Heat-bath dynamics of an Ising chain with second-neighbour coupling

Each site of an infinite chain has a spin + or −. A configuration's weight has a factor 3/2 for each pair of equal neighbours, 2/3 for each equal pair at distance 2 and 2 for each + spin. At rate 1 each site is redrawn given all the others. Bound the generator's gap Δ in equilibrium.

All bounds are rounded outwards (lower ones down, upper ones up), and net rates are rounded down. The percentage width comes from the printed bounds, as does the percentage after “at least”, which is rounded down.

Minus the generator is H = Σhᵢ, with projectors hᵢ = 1 − (conditional average over site i). In each context, with a dot for that site, the odds of +:− are
2:1 in ++·++ ++·−− +−·+− −+·−+ −−·++ −−·−−
9:2 in ++·+− −+·++ −+·−− −−·+−
8:9 in ++·−+ +−·++ +−·−− −−·−+
32:81 in +−·−+
81:8 in −+·+−

Path coupling gives Δ ≥ κ if a one-site difference between two copies always heals faster, by κ, than it spreads. It spreads to a neighbour at the difference of that neighbour's two flip rates. The worst contexts, one for each net rate:
context | healing rate | spreading rates at offsets −2,−1,1,2 | net
++++·+−++ | 1 | 5/33, 10/51, 360/1921, 5/33 | 0.313
++++·++++ | 1 | 5/33, 10/51, 10/51, 5/33 | 57/187
++−+·+−−+ | 1 | 5/33, 360/1921, 10/51, 10/51 | 0.268
++++·+−−+ | 1 | 5/33, 10/51, 10/51, 10/51 | 146/561
++−−·−−++ | 1 | 10/51, 10/51, 10/51, 10/51 | 11/51
So Δ ≥ 11/51.

On 2 free sites (in parentheses) between fixed ones, the slowest blocks of H are
++(++,+−,−+,−−)++ (and 1 more with this spectrum): [[34,−17,−17,0], [−34,61,0,−27], [−34,0,61,−27], [0,−24,−24,48]]/51, eigenvalues 0, 41/51, 61/51, 2
++(++,+−,−+,−−)+− (and 5 more with this spectrum): [[289,−102,−187,0], [−459,756,0,−297], [−374,0,561,−187], [0,−264,−374,638]]/561, characteristic polynomial x(x − 2)(1683x² − 3366x + 1633), eigenvalues 0, 0.828, 1.17, 2
++(++,+−,−+,−−)−+ (and 1 more with this spectrum): [[133/187,−9/17,−2/11,0], [−8/17,41/51,0,−1/3], [−9/11,0,1908/1243,−81/113], [0,−2/3,−32/113,322/339]], characteristic polynomial x(x − 2)(21131x² − 42262x + 20531), eigenvalues 0, 0.831, 1.17, 2
−+(++,+−,−+,−−)+− (and 1 more with this spectrum): [[12,−6,−6,0], [−27,38,0,−11], [−27,0,38,−11], [0,−22,−22,44]]/33, eigenvalues 0, 28/33, 38/33, 2

On 3 free sites, the slowest blocks of H are
++(+++,++−,+−+,+−−,−++,−+−,−−+,−−−)++: [[1,−1/3,−1/3,0,−1/3,0,0,0], [−2/3,773/561,0,−9/17,0,−2/11,0,0], [−2/3,0,88/51,−9/17,0,0,−9/17,0], [0,−8/17,−8/17,65/51,0,0,0,−1/3], [−2/3,0,0,0,773/561,−2/11,−9/17,0], [0,−9/11,0,0,−9/11,2925/1243,0,−81/113], [0,0,−8/17,0,−8/17,0,65/51,−1/3], [0,0,0,−2/3,0,−32/113,−2/3,548/339]], eigenvalues 0, 0.809, 0.824, 1.36, 1.82, …
++(+++,++−,+−+,+−−,−++,−+−,−−+,−−−)+− (and 1 more with this spectrum): eigenvalues 0, 0.808, 0.860, 1.33, 1.83, …
++(+++,++−,+−+,+−−,−++,−+−,−−+,−−−)−+ (and 1 more with this spectrum): eigenvalues 0, 0.820, 0.828, 1.35, 1.81, …
+−(+++,++−,+−+,+−−,−++,−+−,−−+,−−−)−+: eigenvalues 0, 0.805, 0.860, 1.33, 1.81, …
+−(+++,++−,+−+,+−−,−++,−+−,−−+,−−−)−− (and 1 more with this spectrum): eigenvalues 0, 0.824, 0.867, 1.31, 1.81, …
−+(+++,++−,+−+,+−−,−++,−+−,−−+,−−−)+−: eigenvalues 0, 0.821, 0.876, 1.30, 1.86, …

A short certificate, checked exactly, is M = 0.5{h₁,h₂} + 0.5{h₂,h₃} + {h₁,h₃} + ΣᵢΣ_P aᵢ(P) Pᵢ ≥ 0, where h = ΣP, with one projector P for each context:
context | a₁, a₂, a₃ | 1 − Σa
++·++ | 0.15, 0.07, 0.18 | 0.6
++·+−, −+·+− | 0.2, 0.1, 0.1 | 0.6
++·−+, ++·−−, +−·++, −+·−−, −−·+− | 0.2, 0.05, 0.15 | 0.6
+−·+−, +−·−+, +−·−−, −−·−− | 0.2, 0, 0.2 | 0.6
−+·++ | 0.1, 0.1, 0.2 | 0.6
−+·−+ | 0.15, 0, 0.25 | 0.6
−−·++ | 0.15, 0.05, 0.2 | 0.6
−−·−+ | 0.14, 0, 0.26 | 0.6
The anticommutators have total weight 1 at each distance up to 2, as in H², and farther terms commute and have products ≥ 0. So the translates of M add up to at most H² − 0.6H, and Δ ≥ 0.6.

The transfer matrix on ++, +−, −+, −− is [[12,6,0,0], [0,0,8,9], [18,4,0,0], [0,0,12,6]]/6. From 9x⁴ − 27x³ + 10x² − 30x − 25 = 0 its top eigenvalue is 3.085, with left vector (1, 0.4023, 0.3616, 0.2895) and right (1, 1.085, 1.207, 1.158). Unrounded, these give P(+++) = 0.294, P(++−) = 0.159, P(+−+) = 0.095, P(+−−) = 0.103, P(−++) = 0.159, P(−+−) = 0.038, P(−−+) = 0.103, P(−−−) = 0.049.

Upper bounds. A test function Σₓe^(ikx)uₓ gives Δ ≤ f/S, its Dirichlet form over its variance, per site. Below, [w] is 1 where the string w occurs and 0 elsewhere. For u = spin at k = π/3, f sums probability × rate × |change|² over one direction of each move that contributes: ++(−→+)++ 0.061717 × 2/3 × 4; ++(−→+)+− 0.014877 × 9/11 × 4; ++(−→+)−+ 0.055867 × 8/17 × 4; ++(−→+)−− 0.026798 × 2/3 × 4; −+(−→+)++ 0.014877 × 9/11 × 4; −+(−→+)+− 0.0035862 × 81/89 × 4; −+(−→+)−+ 0.013467 × 2/3 × 4; −+(−→+)−− 0.0064598 × 9/11 × 4; +−(−→+)++ 0.055867 × 8/17 × 4; +−(−→+)+− 0.013467 × 2/3 × 4; +−(−→+)−+ 0.022477 × 32/113 × 4; +−(−→+)−− 0.010781 × 8/17 × 4; −−(−→+)++ 0.026798 × 2/3 × 4; −−(−→+)+− 0.0064598 × 9/11 × 4; −−(−→+)−+ 0.010781 × 8/17 × 4; −−(−→+)−− 0.0051716 × 2/3 × 4. S is the Fourier sum of the covariances at all distances, and both come from unrounded values. The best few distinct bounds from each length of string, with k the best multiple of π/2 or π/3 for each u:
u | mean | covariance at distance 0, 1, … | k | S | f | Δ ≤
spin | 0.301 | 0.909, 0.119, −0.138 | π/3 | 1.235 | 0.8222 | 0.666
[++] | 0.453 | 0.248, 0.0885, −0.0147 | π/3 | 0.3949 | 0.3231 | 0.819
[+−] | 0.198 | 0.159, −0.0391, −0.0206 | π/2 | 0.210 | 0.206 | 0.981
[+++] | 0.294 | 0.207, 0.104, 0.0372 | π/3 | 0.298 | 0.329 | 1.11
[++−] | 0.159 | 0.134, −0.0254, −0.0254 | π/2 | 0.195 | 0.210 | 1.08
[++−−] | 0.0827 | 0.0758, −0.00683, −0.00683, −0.00683 | π/3 | 0.0890 | 0.110 | 1.24
Optimizing u on 3, 4, 5, 7, 9 sites (4, 8, 16, 64, 256 parameters, 0.5 s) gives Δ ≤ 0.6281, 0.6278, 0.6277, 0.6277, 0.6277 at k = 5π/12.

Lower bounds. Let εₘ be the least nonzero level of m consecutive terms with the worst fixed boundary. Terms more than 2 apart commute, so their products are ≥ 0, and ‖h‖ ≤ 1. Squaring the block and adding its translates, as Knabe did, then gives Δ ≥ (mεₘ − 2²)/(m − 2). Gosset and Mozgunov's weights j(m + 1 − j) on the terms give (225/196)(ε₈ − 8/15) at m = 8. More flexibly, a semidefinite program makes Σᵢⱼhᵢhⱼ/(m − |i − j|) − γΣhᵢ/m + Y⊗1 − 1⊗Y ≥ 0 on the block, where Y acts on the excited states of m − 1 terms, within each class of strings that they connect. Over all translates Y cancels and only distant products are missing, so H² ≥ γH and Δ ≥ γ.
m | largest matrix | εₘ ≥ | that boundary | Knabe | Gosset–Mozgunov | unknowns in Y | γ | seconds
3 | 8 | 0.8054 | +−…−+ | none | none | 96 | 0.6187 | 0.06
4 | 16 | 0.7226 | ++…++ | none | none | 448 | 0.6243 | 0.1
5 | 32 | 0.7081 | ++…++ | none | none | 1920 | 0.6263 | 2
6 | 64 | 0.6919 | ++…++ | 0.0378 | none | – | not run | 0.05
7 | 128 | 0.6765 | ++…++ | 0.1471 | 0.0377 | – | not run | 0.1
8 | 256 | 0.6767 | ++…++ | 0.2356 | 0.164 | – | not run | 0.6

What mattered at m = 5. Each version of that inequality is limited by a worst block state (uncertified), whose products at distance 0, 1, … add up to about the best γ, in units of its energy. With Y = 0 it has 11, 39, ≈0, 39, 11% of its energy on successive terms, whereas Y forces equal shares.
version | % of its energy in the leading contexts | products by distance | γ
Y = 0 | ++·++: 28, ++·−+: 16, +−·++: 16, ++·−−: 8, the rest: 32 | 1.000, −0.190, −0.231, 0.0002, ≈0 | 0.579
no products beyond distance 2 | ++·++: 19, ++·−+: 12, +−·++: 12, ++·−−: 9, the rest: 48 | 1.000, −0.092, −0.286 | 0.6217
full | ++·++: 20, ++·−+: 12, +−·++: 12, ++·−−: 9, the rest: 47 | 1.000, −0.090, −0.285, 0.001, 0.0003 | 0.6263

So 0.6263 ≤ Δ ≤ 0.6277, a width of 0.22% of the upper bound. The level ε₈ exceeds Δ by at least 7.8%.